CO¹³⁺ at a bond length of 5, lowest δ state: bounding the mean distance from the nucleus of charge 8 from both sides by a moment bootstrap

An electron moves around two fixed nuclei on the z axis: A, of charge 8, at z = −2.5, and B, of charge 6, at z = 2.5. Its distances are a from A and b from B. E is the lowest level with angular momentum 2 about the z axis. In atomic units, without the constant Coulomb energy between A and B,
  H = −∇²/2 + V, with V = −8/a − 6/b.
Take it as known from a trial state that E ≤ −4.73794. The trial state's other means are not bounds, however. The task is to bound the mean distance from the nucleus of charge 8 in the exact state, without a basis set.

The configurations are |a − b| ≤ 5 ≤ a + b. Let c = (a² + b² − 25)/(2ab), the cosine of the angle between the directions to A and B. The lowest state is unique and has no nodes beyond those that its symmetry forces, so it is χ times a function of a and b, where χ = (x + iy)². As ∇²χ = 0, ∇²(χf) = χΔf, where Δf = ∇²f + 2∇χ·∇f/χ. Then
  |∇a|² = 1, |∇b|² = 1, ∇a·∇b = c, Δa = 6/a, Δb = 6/b.
The quantity to bound is the mean of O = a. In the trial state, which comes from a large variational calculation, this mean is about 1.309 (computed).

Let ψ be the lowest state, ⟨X⟩ the mean of X with weight |ψ|², and g = ∇ ln(ψ/χ). For any function f, ⟨f(H − E)⟩ = 0, which after integrating by parts reads
  ⟨f|g|²/2 + f(V − E) − Δf/4⟩ = 0.
For any vector field Y, integrating by parts gives
  ⟨Y·g + div Y/2⟩ = 0,
where div includes the weight |χ|², so that div(h∇v) = ∇h·∇v + hΔv. Here Y and ∇f must stay bounded near the charges, have no jumps, and grow at most like a power, so that no boundary term is left. The bootstrap keeps a few of these identities, forgets that they come from a wave function, and allows any probability distribution of the configuration and of g that satisfies them. The bound is the most extreme mean of any allowed distribution. An identity that this distribution already satisfies can't improve it alone. One that it violates may not either, if other distributions tie with it. To prove a bound, add the identities with multipliers, so that f and Y become sums. Completing the square in g gives
  ⟨f(V − E) − Δf/4 + div Y/2 − |Y|²/(2f)⟩ ≤ 0, provided that f ≥ 0.
As f ≥ 0, this stays true with E raised to −4.73794. Call the function in these brackets U. Then if O + U ≥ C everywhere, ⟨O⟩ ≥ C, and if O − U ≤ C everywhere, ⟨O⟩ ≤ C. “Proved” means that this was verified rigorously for all configurations by Bernstein subdivision. Proved bounds are rounded outwards. Limits are for ε → 0⁺, and a vanishing probability can still add to a mean that is large there. The distributions are rounded, so they meet even the kept identities only to within about 3% of their terms.

Each round scans a list of 27 simple identities (28 for the upper bound) for single additions, taking each f with its matching Y. It also looks for groups, by adding all the identities up to some degree and, if they gain, dropping the least useful in turn. It sets aside additions that gain too little, are numerically doubtful, or would bring more than 6 new identities or 14 in all. Of the rest it keeps the one with the largest estimate of ln(old gap/new gap)/(n + 1), even if another has a better bound. Here n is the number of identities added, and the gap is to the trial state's mean of O. Any other additions shown are picked afterwards, and only if their bounds are worse and don't nearly tie. The tests on the distributions also come afterwards, and play no part in the choice.

First the lower bound. Start with (1), (2) and (3):
  (1) f = 1: ⟨|g|²⟩/2 − 8⟨1/a⟩ − 6⟨1/b⟩ − E = 0.
  (2) Y = ∇a: ⟨∇a·g⟩ + 3⟨1/a⟩ = 0.
  (3) Y = ∇b: ⟨∇b·g⟩ + 3⟨1/b⟩ = 0.
With f = 0.015 and Y = 0.09∇a + 0.03∇b, ⟨O⟩ ≥ 0.36 is proved.
The allowed distribution with the smallest ⟨O⟩ is about this one (computed), which no wave function has:
  probability 1 at a = 0.37, b = 5.37 (on the axis, on the side of A), with g = −6∇a − 2∇b
  probability 2.5ε at a = 5 + ε, b = ε (at B), with g = −6∇a − 2∇b

Round 1. Some of the candidate identities, tested on this distribution with E = −4.73794:
  (4) f = b: ⟨b|g|²⟩/2 − 3⟨1/b⟩/2 − 6 − 8⟨b/a⟩ − E⟨b⟩ = 0.
    Here the left side is 172 − 4 − 6 − 116 + 25 ≈ 71.
  (5) Y = b∇a: ⟨b∇a·g⟩ + 3⟨b/a⟩ + ⟨c⟩/2 = 0.
    Here the left side is −43.0 + 43.5 + 0.5 ≈ 1.0.
  (6) f = a: ⟨a|g|²⟩/2 − 3⟨1/a⟩/2 − 8 − 6⟨a/b⟩ − E⟨a⟩ = 0.
    Here the left side is 11.8 − 4.1 − 8.0 − 75.4 + 1.8 ≈ −73.9.
  (7) Y = a∇a: ⟨a∇a·g⟩ + 7/2 = 0.
    Here the left side is −2.96 + 3.50 ≈ 0.54.
  (8) Y = a∇b: ⟨a∇b·g⟩ + 3⟨a/b⟩ + ⟨c⟩/2 = 0.
    Here the left side is −3.0 + 37.7 + 0.5 ≈ 35.2.
  (9) f = ab: ⟨ab|g|²⟩/2 − 3⟨a/b⟩/2 − 3⟨b/a⟩/2 − 6⟨a⟩ − 8⟨b⟩ − ⟨c⟩/2 − E⟨ab⟩ = 0.
    Here the left side is 63.6 − 18.9 − 21.8 − 2.2 − 43.0 − 0.5 + 9.4 ≈ −13.4.
  (10) Y = ab∇a: ⟨ab∇a·g⟩ + 7⟨b⟩/2 + ⟨ac⟩/2 = 0.
    Here the left side is −15.9 + 18.8 + 0.2 ≈ 3.1.
  (11) Y = ab∇b: ⟨ab∇b·g⟩ + 7⟨a⟩/2 + ⟨bc⟩/2 = 0.
    Here the left side is −15.9 + 1.3 + 2.7 ≈ −11.9.
  (12) Y = b∇b: ⟨b∇b·g⟩ + 7/2 = 0.
    Here the left side is −43.0 + 3.5 ≈ −39.5.
  (13) f = b²: ⟨b²|g|²⟩/2 − 7/2 − 8⟨b²/a⟩ − 6⟨b⟩ − E⟨b²⟩ = 0.
    Here the left side is 923 − 4 − 624 − 32 + 137 ≈ 400.
  (14) Y = b²∇a: ⟨b²∇a·g⟩ + 3⟨b²/a⟩ + ⟨bc⟩ = 0.
    Here the left side is −231 + 234 + 5 ≈ 8.
  (15) Y = b²∇b: ⟨b²∇b·g⟩ + 4⟨b⟩ = 0.
    Here the left side is −231 + 21 ≈ −210.
Adding identities to those kept so far would give (computed):
  (6), (7) and (8): ⟨O⟩ ≥ 0.90
  (9), (10) and (11): ⟨O⟩ ≥ 0.64
  (4), (5) and (7): ⟨O⟩ ≥ 1.23
  (4), (5) and (12): ⟨O⟩ ≥ 1.09
  (13), (14) and (15): ⟨O⟩ ≥ 1.05
Keep (4), (5) and (7). Leaving one of them out would give, for example (computed):
  (4) and (5) alone: ⟨O⟩ ≥ 1.09
  (4) and (7) alone: ⟨O⟩ ≥ 0.79
With f = 0.052 + 0.96b and Y = (−2 + 0.26a + 3b)∇a + ∇b, ⟨O⟩ ≥ 1.225 is proved.
The allowed distribution with the smallest ⟨O⟩ is about this one (computed), which no wave function has:
  probability 0.91 at a = 1.11, b = 5.12 (on the side of A), with g = −2.75∇a − 0.2∇b
  probability 0.071 at a = 0.7, b = 4.3 (between A and B, on the side of A), with g = −2.65∇a − 0.24∇b
  probability 0.019 at a = 7, b = 2 (on the axis, on the side of B), with g = −2.95∇a − 0.51∇b
  probability 0.033ε at a = 1/ε, b = 1/ε + 5 (far away, on the axis, on the side of A), with g = −3.4∇a

Round 2. Some of the candidate identities, tested on this distribution with E = −4.73794:
  (8) as above.
    Here the left side is −1.25 + 0.83 + 0.07 ≈ −0.35.
  (12) as above.
    Here the left side is −3.20 + 3.50 ≈ 0.30.
Adding identities to those kept so far would give (computed):
  (8): ⟨O⟩ ≥ 1.247
  (12): ⟨O⟩ ≥ 1.229
Keep (8). With f = 0.003 + 0.761b and Y = (−1.84 + 0.317a + 2.4b)∇a + (0.852 − 0.07a)∇b, ⟨O⟩ ≥ 1.244 is proved.
One more round was tried, but did not end in a better proved bound.

Now the upper bound. Start with (1), (2) and (3).
No bound is found with these alone, so the search first adds (16), (17) and (18):
  (16) f = a³: ⟨a³|g|²⟩/2 − 6⟨a⟩ − 6⟨a³/b⟩ − 8⟨a²⟩ − E⟨a³⟩ = 0.
  (17) Y = a³∇a: ⟨a³∇a·g⟩ + 9⟨a²⟩/2 = 0.
  (18) Y = a³∇b: ⟨a³∇b·g⟩ + 3⟨a³/b⟩ + 3⟨a²c⟩/2 = 0.
With f = 1.76 + 0.05a³ and Y = (4.7 − 0.02a³)∇a + (0.13a³ − 0.09)∇b, ⟨O⟩ ≤ 2.2 is proved.
The allowed distribution with the largest ⟨O⟩ is about this one (computed), which no wave function has:
  probability 0.625 at a = 2.55, b = 7.55 (on the axis, on the side of A), with g = −1.69∇a − 0.798∇b
  probability 0.35 at a = 1.3, b = 3.7 (between A and B, on the side of A), with g = −2.49∇a − 0.1∇b
  probability 0.025 at a = 4.6, b = 0.4 (between A and B, on the side of B), with g = −0.42∇a − 1.9∇b
  probability 0.25ε at a = ε, b = 5 + ε (at A), with g = −2.67∇a + 0.051∇b

Round 1. Some of the candidate identities, tested on this distribution with E = −4.73794:
  (7) as above.
    Here the left side is −4.88 + 3.50 ≈ −1.38.
  (10) as above.
    Here the left side is −33.9 + 21.1 + 0.5 ≈ −12.3.
  (4) as above.
    Here the left side is 18.3 − 0.4 − 6.0 − 32.8 + 28.5 ≈ 7.6.
  (5) as above.
    Here the left side is −14.8 + 12.3 + 0.1 ≈ −2.4.
  (12) as above.
    Here the left side is −8.66 + 3.50 ≈ −5.16.
Adding identities to those kept so far would give (computed):
  (7): ⟨O⟩ ≤ 1.64
  (10): ⟨O⟩ ≤ 1.56
  (4), (5) and (12): ⟨O⟩ ≤ 1.64
Keep (10). With f = 1.641 + 0.0221a³ and Y = (4.38 − 0.07ab − 0.003a³)∇a + (0.11 + 0.07a³)∇b, ⟨O⟩ ≤ 1.58 is proved.
The allowed distribution with the largest ⟨O⟩ is about this one (computed), which no wave function has:
  probability 0.606 at a = 1.5, b = 6.5 (on the axis, on the side of A), with g = −2.15∇a − 0.2∇b
  probability 0.38 at a = 1.5, b = 3.5 (between A and B, on the side of A), with g = −2.33∇a − 0.2∇b
  probability 0.014 at a = 5.9, b = 4.1 (on the side of B), with g = −0.34∇a − 2.34∇b
  probability 0.098ε at a = ε, b = 5 + ε (at A), with g = −2.67∇a − 0.067∇b
  probability 0.011ε at a = 5 + ε, b = ε (at B), with g = −0.91∇a − 2.01∇b

Round 2. Some of the candidate identities, tested on this distribution with E = −4.73794:
  (19) f = a²b: ⟨a²b|g|²⟩/2 − 3⟨a²/b⟩/2 − 7⟨b⟩/2 − 6⟨a²⟩ − 8⟨ab⟩ − ⟨ac⟩ − E⟨a²b⟩ = 0.
    Here the left side is 37.7 − 1.3 − 18.6 − 16.2 − 65.9 − 0.4 + 65.6 ≈ 0.9.
  (20) Y = a²b∇a: ⟨a²b∇a·g⟩ + 4⟨ab⟩ + ⟨a²c⟩/2 = 0.
    Here the left side is −30.5 + 33.0 + 0.4 ≈ 2.9.
  (21) Y = a²b∇b: ⟨a²b∇b·g⟩ + 7⟨a²⟩/2 + ⟨abc⟩ = 0.
    Here the left side is −19.5 + 9.5 + 4.1 ≈ −5.9.
  (8) as above.
    Here the left side is −1.13 + 1.13 + 0.12 ≈ 0.12.
  (22) Y = a²∇a: ⟨a²∇a·g⟩ + 4⟨a⟩ = 0.
    Here the left side is −5.82 + 6.25 ≈ 0.43.
  (5) as above.
    Here the left side is −12.2 + 12.0 + 0.1 ≈ −0.1.
Adding identities to those kept so far would give (computed):
  (19), (20) and (21): ⟨O⟩ ≤ 1.389
  (8): ⟨O⟩ ≤ 1.561
  (22): ⟨O⟩ ≤ 1.508
  (5): ⟨O⟩ ≤ 1.558
Keep (19), (20) and (21). Leaving one of them out would give, for example (computed):
  (19) and (21) alone: ⟨O⟩ ≤ 1.514
With f = 0.296 + 0.0331a³ + 0.063a²b and Y = (0.8 − 0.02ab − 0.008a³ + 0.2a²b)∇a + (0.027 + 0.097a³ − 0.0009a²b)∇b, ⟨O⟩ ≤ 1.396 is proved.
The allowed distribution with the largest ⟨O⟩ is about this one (computed), which no wave function has:
  probability 0.746 at a = 1.44, b = 4.6 (on the side of A), with g = −2.56∇a − 0.31∇b
  probability 0.18 at a = 0.6, b = 5.6 (on the axis, on the side of A), with g = −2.64∇a − 0.11∇b
  probability 0.063 at a = 2.3, b = 7.3 (on the axis, on the side of A), with g = −2.58∇a − 0.37∇b
  probability 0.008 at a = 4.3, b = 0.7 (between A and B, on the side of B), with g = −0.719∇a − 2.06∇b
  probability 0.003 at a = 7.3, b = 2.3 (on the axis, on the side of B), with g = −1.05∇a − 1.8∇b

Round 3. Some of the candidate identities, tested on this distribution with E = −4.73794:
  (9) as above.
    Here the left side is 23.0 − 0.5 − 6.4 − 8.3 − 39.3 − 0.07 + 31.6 ≈ 0.03.
  (11) as above.
    Here the left side is −4.80 + 4.84 + 0.51 ≈ 0.55.
  (7) as above.
    Here the left side is −3.45 + 3.50 ≈ 0.05.
  (8) as above.
    Here the left side is −0.799 + 0.994 + 0.069 ≈ 0.264.
  (12) as above.
    Here the left side is −4.05 + 3.50 ≈ −0.55.
Adding identities to those kept so far would give (computed):
  (9) and (11): ⟨O⟩ ≤ 1.377
  (7): ⟨O⟩ ≤ 1.367
  (8): ⟨O⟩ ≤ 1.346
  (12): ⟨O⟩ ≤ 1.387
Keep (8). With f = 1.3226 + 0.022a³ + 0.065a²b and Y = (3.6 − 0.05ab − 0.034a³ + 0.22a²b)∇a + (−0.056 + 0.23a + 0.087a³ − 0.009a²b)∇b, ⟨O⟩ ≤ 1.348 is proved.
The allowed distribution with the largest ⟨O⟩ is about this one (computed), which no wave function has:
  probability 0.61 at a = 1.63, b = 4.98 (on the side of A), with g = −2.62∇a − 0.25∇b
  probability 0.22 at a = 0.81, b = 5.81 (on the axis, on the side of A), with g = −2.65∇a − 0.09∇b
  probability 0.11 at a = 0.55, b = 4.45 (between A and B, on the side of A), with g = −2.67∇a − 0.052∇b
  probability 0.049 at a = 1.15, b = 3.85 (between A and B, on the side of A), with g = −2.64∇a − 0.17∇b
  probability 0.007 at a = 5.05, b = 1.21 (on the side of B), with g = −0.926∇a − 1.95∇b
  probability 0.004 at a = 4.3, b = 9.3 (on the axis, on the side of A), with g = −2.58∇a − 0.44∇b

Round 4. Some of the candidate identities, tested on this distribution with E = −4.73794:
  (5) as above.
    Here the left side is −13.4 + 13.5 + 0.08 ≈ 0.2.
  (15) as above.
    Here the left side is −23.7 + 20.2 ≈ −3.5.
  (12) as above.
    Here the left side is −3.85 + 3.50 ≈ −0.35.
  (23) Y = b³∇a: ⟨b³∇a·g⟩ + 3⟨b³/a⟩ + 3⟨b²c⟩/2 = 0.
    Here the left side is −360 + 361 + 11 ≈ 12.
  (6) as above.
    Here the left side is 4.76 − 1.34 − 8.00 − 1.74 + 6.36 ≈ 0.04.
  (7) as above.
    Here the left side is −3.52 + 3.50 ≈ −0.02.
Adding identities to those kept so far would give (computed):
  (5): ⟨O⟩ ≤ 1.344
  (15): ⟨O⟩ ≤ 1.342
  (12): ⟨O⟩ ≤ 1.342
  (23): ⟨O⟩ ≤ 1.337
  (6) and (7): ⟨O⟩ ≤ 1.340
Keep (23). With f = 2.4458 + 0.0148a³ + 0.061a²b and Y = (6.33 − 0.077ab − 0.06a³ + 0.22a²b + 0.0024b³)∇a + (0.1 + 0.3a + 0.095a³ − 0.027a²b)∇b, ⟨O⟩ ≤ 1.338 is proved.

Together, 1.244 ≤ ⟨O⟩ ≤ 1.338.